The saturation field of the spin-½ Heisenberg two-leg ladder with four-spin exchange

Each cell n ∈ ℤ has spins aₙ and bₙ of length ½ (ħ = 1), and

H = H₀ − h Sᶻ_total, with H₀ = Σₙ [aₙ·aₙ₊₁ + bₙ·bₙ₊₁ + 0.75 aₙ·bₙ − 4 (aₙ·aₙ₊₁)(bₙ·bₙ₊₁)].

Bracket h_sat, the least h at which the polarized state is a ground state.

Bounds, and their ratios to the one-magnon threshold h₁, are rounded outwards (lower ones down, upper ones up). Those ratios and the excesses come from the printed numbers.

The polarized state has ⟨H₀⟩ = 2 × 1/4 + 0.75 × 1/4 − 4 × 1/16 = 0.4375 per cell. A magnon (one spin lowered by a step) of momentum k costs an eigenvalue of h + T, where the Hermitian matrix T has

T_aa = −0.375, T_bb = −0.375, T_ab = 0.375.

At every k, det(h + T) = h(h − 0.75). The largest root in h is the same at every k (a flat band). Below it a magnon lowers the energy, so h_sat ≥ h₁ = 0.75.

N magnons that change H₀ by E prove h_sat ≥ −E/N. On Bloch sums of the magnon pairs a₁b₁, a₁a₂, a₁b₂ and b₁a₂ with momentum 0, H₀ changes by [[−4, 0, 2, 2], [0, −0.75, 0.375, 0.375], [2, 0.375, −1.75, −1], [2, 0.375, −1, −1.75]], with lowest level at most −6.2916, so h_sat ≥ 3.1458, above h₁. Each row below limits the span from the first magnon to the last, in sites ordered a₁, b₁, a₂, …, which cramps the larger N.

N | greatest span | states | momentum | mean span | h_sat ≥ | above h₁?
2 | 48 | 96 | 0 | 1.4 | 3.15586 | yes
3 | 24 | 552 | 0 | 6.3 | 2.37631 | yes
4 | 16 | 1120 | 0 | 9.8 | 3.06435 | yes
5 | 12 | 990 | 0 | 8.9 | 2.56245 | yes
6 | 12 | 1584 | 0 | 10.1 | 2.61448 | yes

The two magnons favour a₁b₁ (60%), a₁b₂ (20%) and b₁a₂ (20%).

From above, H is the sum of the translates of

K = a₁·a₂ + b₁·b₂ + (3/8) (a₁·b₁ + a₂·b₂) − 4 (a₁·a₂)(b₁·b₂) − h[(1/2) (aᶻ₁ + aᶻ₂ + bᶻ₁ + bᶻ₂)],

whose polarized state lies below all its states with 1, 2, 3 and 4 magnons beyond h ≈ 0.750, 4.2164, 0.250 and 0.000, so h_sat ≤ 4.217. Longer runs of sites, and added terms that cancel between translates, give these upper bounds:

best cluster tried of each length | equal shares | best terms added | excess over 3.15586 | time
a₁…b₂ | 4.217 | 4.217 | 34% | 0.05 s
a₁…a₃ | 4.635 | 3.486 | 10% | 0.08 s
a₁…b₃ | 3.928 | 3.15587 | 0.00032% | 0.09 s

So 3.15586 ≤ h_sat ≤ 3.15587, which is 4.2 to 4.3 times h₁. The lower bound comes from the row with N = 2 and greatest span 48, and the upper from the row a₁…b₃, by separate certificates that are not printed.

With coupling g on (aₙ·aₙ₊₁)(bₙ·bₙ₊₁), and 2, 3 and 4 magnons kept within spans of only 32, 16 and 10 sites, which can understate or hide their binding:

g | h₁ | reached at | from 2 to 4 magnons | best upper bound on a₁…b₄
−1 | 2.25 | k = π | 2.3633 (N = 2) | 2.4186
−2 | 1.75 | k = π | 2.5573 (N = 2) | 2.5779
−6 | 0.75 | k = 0 | 3.8118 (N = 2) | 3.8177
−8 | 0.75 | k = 0 | 4.4854 (N = 2) | 4.5018
−12 | 0.75 | k = 0 | 5.8526 (N = 2) | 5.8927